A particle in a wavy disc with the harmonics 2 and 4

A hard wall follows (0.8ρ cos t, ρ sin t), with ρ = 1 + 0.1 cos 2t + 0.1 cos 4t. Bound the lowest eigenvalue λ of the continuum −∇² inside.

Bounds, including those on the sums u and v, are rounded outwards (lower ones down, upper ones up). Percentages come from the printed bounds.

The area is 0.808π, so Faber–Krahn gives λ ≥ 7.157. In polar coordinates, these two sums solve −∇²ψ = k²ψ exactly, for k = 2.68 and 2.77:

u = J₀(2.68r) + 0.01 J₂(2.68r) cos 2θ + 1.7 J₄(2.68r) cos 4θ − 11 J₆(2.68r) cos 6θ
v = J₀(2.77r) + 0.08 J₂(2.77r) cos 2θ + 1.4 J₄(2.77r) cos 4θ − 7.9 J₆(2.77r) cos 6θ

Along the part of the wall that symmetry doesn't repeat, with each term rounded to three decimals and left out if that gives zero:

t | r, θ | u on the wall | v on the wall
0° | 0.960, 0.0° | −0.084 + 0.005 + 0.138 − 0.054 = 0.005 | −0.124 + 0.037 + 0.127 − 0.047 = −0.007
7.5° | 0.951, 9.3° | −0.072 + 0.004 + 0.106 − 0.029 = 0.009 | −0.113 + 0.035 + 0.098 − 0.025 = −0.005
15° | 0.926, 18.5° | −0.040 + 0.004 + 0.034 + 0.016 = 0.014 | −0.081 + 0.029 + 0.031 + 0.014 = −0.007
22.5° | 0.891, 27.4° | 0.009 + 0.002 − 0.036 + 0.035 = 0.010 | −0.033 + 0.020 − 0.033 + 0.030 = −0.016
30° | 0.854, 35.8° | 0.061 + 0.001 − 0.075 + 0.023 = 0.010 | 0.020 + 0.011 − 0.069 + 0.020 = −0.018
37.5° | 0.826, 43.8° | 0.103 − 0.082 + 0.003 = 0.024 | 0.062 + 0.001 − 0.076 + 0.003 = −0.010
45° | 0.815, 51.3° | 0.119 − 0.001 − 0.071 − 0.013 = 0.034 | 0.079 − 0.007 − 0.066 − 0.012 = −0.006
52.5° | 0.826, 58.5° | 0.102 − 0.002 − 0.049 − 0.023 = 0.028 | 0.062 − 0.015 − 0.045 − 0.020 = −0.018
60° | 0.859, 65.2° | 0.055 − 0.003 − 0.015 − 0.025 = 0.012 | 0.014 − 0.022 − 0.014 − 0.022 = −0.044
67.5° | 0.904, 71.7° | −0.010 − 0.003 + 0.032 − 0.013 = 0.006 | −0.051 − 0.029 + 0.030 − 0.012 = −0.062
75° | 0.952, 77.9° | −0.073 − 0.004 + 0.089 + 0.016 = 0.028 | −0.114 − 0.034 + 0.082 + 0.013 = −0.053
82.5° | 0.987, 84.0° | −0.118 − 0.005 + 0.138 + 0.051 = 0.066 | −0.157 − 0.037 + 0.126 + 0.044 = −0.024
90° | 1.000, 90.0° | −0.134 − 0.005 + 0.158 + 0.068 = 0.087 | −0.173 − 0.038 + 0.144 + 0.059 = −0.008

A fine grid with a bound on the second derivative proves u ≥ 0.0041 and v ≤ −0.0045 on the whole wall. As v(0) = 1, a nodal domain of v lies inside, so λ ≤ 2.77² = 7.6729. If u were negative somewhere inside, that nodal domain would have the level 2.68², and so by Faber–Krahn an area of at least 0.8051π. For r ≤ 0.1, |Jₘ(x)| ≤ (x/2)ᵐ/m! gives u ≥ J₀(0.268) − 0.001 > 0. The remaining area 0.798π is too small. So u is positive, and by Barta λ ≥ 2.68² = 7.1824. Linear programs for the coefficients, which must leave a margin for the gaps in the grid, give:

highest order | lower | upper | gap/upper | time
0 | 5.78 | 8.71 | 34% | 0.2 s
2 | 6.02 | 8.54 | 30% | 0.3 s
4 | 7.04 | 7.84 | 10% | 0.4 s
8 | 7.27 | 7.58 | 4.1% | 0.4 s
14 | 7.400 | 7.450 | 0.67% | 0.6 s
22 | 7.418 | 7.433 | 0.20% | 1.0 s
34 | 7.4230 | 7.4272 | 0.057% | 1.5 s

The best lower bound, 7.4230, beats Faber–Krahn by 3.7%.